Free energy of the hard-core lattice gas on the sodalite net with two types of bond

The infinite sodalite net has sites A to F in each cell (x,y,z). With a bare letter meaning cell 0, the bonds of type 1 are the translates of A–C, A–D(1,0,0), B–C(0,1,0), B–D, C–E, C–F(1,0,0), D–E(0,1,0) and D–F; those of type 2 are the translates of A–B, A–E(0,0,−1), B–F(0,0,−1) and E–F. Each site holds n = 0 or 1 particles. The Boltzmann weight has a factor (1 − nᵢnⱼ) for each bond of type 1 and (5/2)^(nᵢnⱼ) for each bond of type 2. Z sums these weights on a box of N sites with free boundaries. Bound p = lim (ln Z)/N, which is −βf per site.

Bounds are rounded outwards (lower ones down, upper ones up). Gaps and percentages come from the printed numbers.

Give the states 0, 1 independent probabilities (2/11, 9/11) on A, B, E and F; (1, 0) on C and D, which breaks no exclusion. By Gibbs–Bogoliubov, p is at least any state's entropy plus its mean log weight, here 0.3161 + (54/121) ln(5/2), so p ≥ 0.7250.

Order the sites by z, then y, then x, then letter, and write the weight as a product of one factor W per site, which depends on that site and on a few earlier ones, its shield. Summing over the last site turns its W into a number R(shield), and so on backwards, so each site multiplies Z by between min R and max R. Moving a positive factor from some sites in one W to their translates in another leaves p unchanged, and can make R more even. Each site is numbered 0, and its shield 1, 2, … is the first k of its list, but always includes those before the semicolon, with which it interacts.
A: E(0,0,−1); B(0,−1,0), F(0,0,−1), D(0,−1,0), F(1,0,−1), A(−1,0,0), D(1,−1,0), C(−1,0,0), E(0,1,−1), E(1,0,−1)
B: A, F(0,0,−1); A(−1,0,0), C(−1,0,0), E(0,1,−1), F(0,1,−1), D(0,−1,0), B(−1,0,0), F(1,1,−1), B(0,−1,0)
C: A, B(0,−1,0); D(0,−1,0), D(1,−1,0), C(−1,0,0), B(1,−1,0), F(1,0,−1), B, A(−1,0,0), E(1,0,−1)
D: B, A(−1,0,0); C(−1,0,0), C, D(0,−1,0), B(−1,0,0), E(0,1,−1), F(0,1,−1), E(−1,1,−1), D(−1,0,0)
E: C, D(0,−1,0); D, C(−1,0,0), F(0,−1,0), E(−1,0,0), E(0,−1,0), E(−1,−1,0), D(1,−1,0), F(−1,0,0)
F: E, D, C(−1,0,0); E(−1,0,0), F(−1,0,0), F(0,−1,0), F(−1,−1,0), B, C, E(0,−1,0)
States that break an exclusion within the shield cannot occur, and are left out.

With nothing moved, only the sites that interact with site 0 matter.
A: W = (5/2)^(n₀n₁), so R(0) = 2, R(1) = 1 + 5/2 = 7/2.
B: W = (5/2)^(n₀n₁ + n₀n₂), so R(00) = 2, R(01) = R(10) = 1 + 5/2 = 7/2, R(11) = 1 + 25/4 = 29/4.
C: W = (1 − n₀n₁)(1 − n₀n₂), so R(00) = 2, R(01) = R(10) = R(11) = 1.
D: W = (1 − n₀n₁)(1 − n₀n₂), so R(00) = 2, R(01) = R(10) = R(11) = 1.
E: W = (1 − n₀n₁)(1 − n₀n₂), so R(00) = 2, R(01) = R(10) = R(11) = 1.
F: W = (1 − n₀n₂)(1 − n₀n₃) · (5/2)^(n₀n₁), so R(000) = 2, R(100) = 1 + 5/2 = 7/2, and otherwise R = 1.
Hence 2 × 2 × 1 × 1 × 1 × 1 ≤ e^(6p) ≤ 7/2 × 29/4 × 2 × 2 × 2 × 7/2, and 0.231 ≤ p ≤ 1.095.

At k = 1, move factors from 1 of A to 0 of E; 1 of B to 0 of A; 2 of B to 0 of F; 1 of E to 0 of C; 2 of E to 0 of D; 3 of F to 0 of C and 2 of F to 0 of D.
A: W = (5/2)^(n₀n₁) · (1/2)^(−n₀ + n₁), and R = 1 + 2 = 3 always.
B: W = (5/2)^(n₀n₁ + n₀n₂) · (1/2)^(n₁ + n₂), so R(00) = 2, R(01) = R(10) = 1/2 + 5/4 = 7/4, R(11) = 1/4 + 25/16 = 29/16.
C: W = (1 − n₀n₁)(1 − n₀n₂) · (3/5)^n₀ · (2/5)^n₀, so R(00) = 1 + 6/25 = 31/25, R(01) = R(10) = R(11) = 1.
D: W = (1 − n₀n₁)(1 − n₀n₂) · (3/5)^n₀ · (2/5)^n₀, so R(00) = 1 + 6/25 = 31/25, R(01) = R(10) = R(11) = 1.
E: W = (1 − n₀n₁)(1 − n₀n₂) · 2^n₀ · (5/3)^(n₁ + n₂), so R(00) = 1 + 2 = 3, R(01) = R(10) = 5/3, R(11) = 25/9.
F: W = (1 − n₀n₂)(1 − n₀n₃) · (5/2)^(n₀n₁ + n₂ + n₃) · 2^n₀, so R(000) = 1 + 2 = 3, R(011) = R(111) = 25/4, R(100) = 1 + 5 = 6, and otherwise R = 5/2.
Hence 3 × 7/4 × 1 × 1 × 5/3 × 5/2 ≤ e^(6p) ≤ 3 × 2 × 31/25 × 31/25 × 3 × 25/4, and 0.514 ≤ p ≤ 0.859.

At k = 3, move factors from 1 of A to 0 of E; 1 of B to 0 of A; 2 of B to 0 of F; 1 of E to 0 of C; 2 of E to 0 of D; 3 of F to 0 of C; 2 of F to 0 of D; 1 of F to 0 of E; 1,2 of E to 0,3 of C and 2,3 of F to 0,3 of D.
A: W = (5/2)^(n₀n₁) · (1/2)^n₁ · (15/8)^n₀, so R(100) = R(101) = R(110) = R(111) = 1/2 + 75/32 = 91/32, and otherwise R = 23/8.
B: W = (5/2)^(n₀n₁ + n₀n₂) · (8/15)^(n₁ + n₂), so R(000) = R(001) = 2, R(110) = R(111) = 64/225 + 16/9 = 464/225, and otherwise R = 28/15.
C: With the exclusion already obeyed on 2–3, W = (1 − n₀n₁)(1 − n₀n₂) · (4/15)^(n₀ − n₀n₃) · (1/4)^n₀, so R(000) = 1 + 1/15 = 16/15, R(001) = 1 + 1/4 = 5/4, and otherwise R = 1.
D: With the exclusion already obeyed on 2–3, W = (1 − n₀n₁)(1 − n₀n₂) · (4/15)^n₀ · (1/4)^(n₀ − n₀n₃), so R(000) = 1 + 1/15 = 16/15, R(001) = 1 + 4/15 = 19/15, and otherwise R = 1.
E: W = (1 − n₀n₁)(1 − n₀n₂) · 2^n₀ · (15/4)^(n₁ − n₁n₂ + n₂) · (7/5)^n₀, so R(000) = R(001) = 1 + 14/5 = 19/5, and otherwise R = 15/4.
F: W = (1 − n₀n₂)(1 − n₀n₃) · (5/2)^(n₀n₁) · (15/8)^n₀ · 4^(n₂ − n₂n₃ + n₃) · (5/7)^n₁, so R(000) = 1 + 15/8 = 23/8, R(001) = R(010) = R(011) = 4, R(100) = 5/7 + 375/112 = 65/16, R(101) = R(110) = R(111) = 20/7.
Hence 91/32 × 28/15 × 1 × 1 × 15/4 × 20/7 ≤ e^(6p) ≤ 23/8 × 464/225 × 5/4 × 19/15 × 19/5 × 65/16, and 0.673 ≤ p ≤ 0.830.

Next, arbitrary moved factors are optimized for each side separately, the lower one by a local search. The upper bound is then the Markov entropy decomposition, which replaces the entropy per site by that of a site given its shield. Gaps are relative to Δ ≈ 0.733, the midpoint of the best bounds.
k | shield states | p ≥ | p ≤ | gap/Δ | time
1 | 26 | 0.731 | 0.756 | 3.4% | 0.2 s
2 | 28 | 0.731 | 0.749 | 2.5% | 0.3 s
3 | 44 | 0.7329 | 0.7345 | 0.22% | 0.4 s
4 | 76 | 0.7329 | 0.7343 | 0.19% | 0.5 s
6 | 264 | 0.73307 | 0.73325 | 0.025% | 0.8 s
8 | 960 | 0.73307 | 0.73320 | 0.018% | 2 s
10 | 3,168 | 0.733095 | 0.733126 | 0.0042% | 10 s

The Bethe approximation, 0.73295, lies 0.020% of Δ below the best lower bound. At k = 6, the upper bound is 1.095 with nothing moved, 0.7560 with one-site factors, 0.73336 with pairs and 0.73325 with triples, as with all factors.

The local distribution that attains the k = 10 upper bound has, uncertified, ⟨nᵢnⱼ⟩ = 0.661 on type 2 and ⟨nᵢ⟩ = 0.531, against 0.669 and 0.545 in the product state. With an added weight w^(nᵢ) for each site, w = 50/51 gives p ≤ 0.722644 and w = 51/50 gives p ≤ 0.743670. As p is convex in ln w, with slope ⟨nᵢ⟩, chords to p ≥ 0.733095 prove 0.5277 ≤ ⟨nᵢ⟩ ≤ 0.5341, averaged over sites.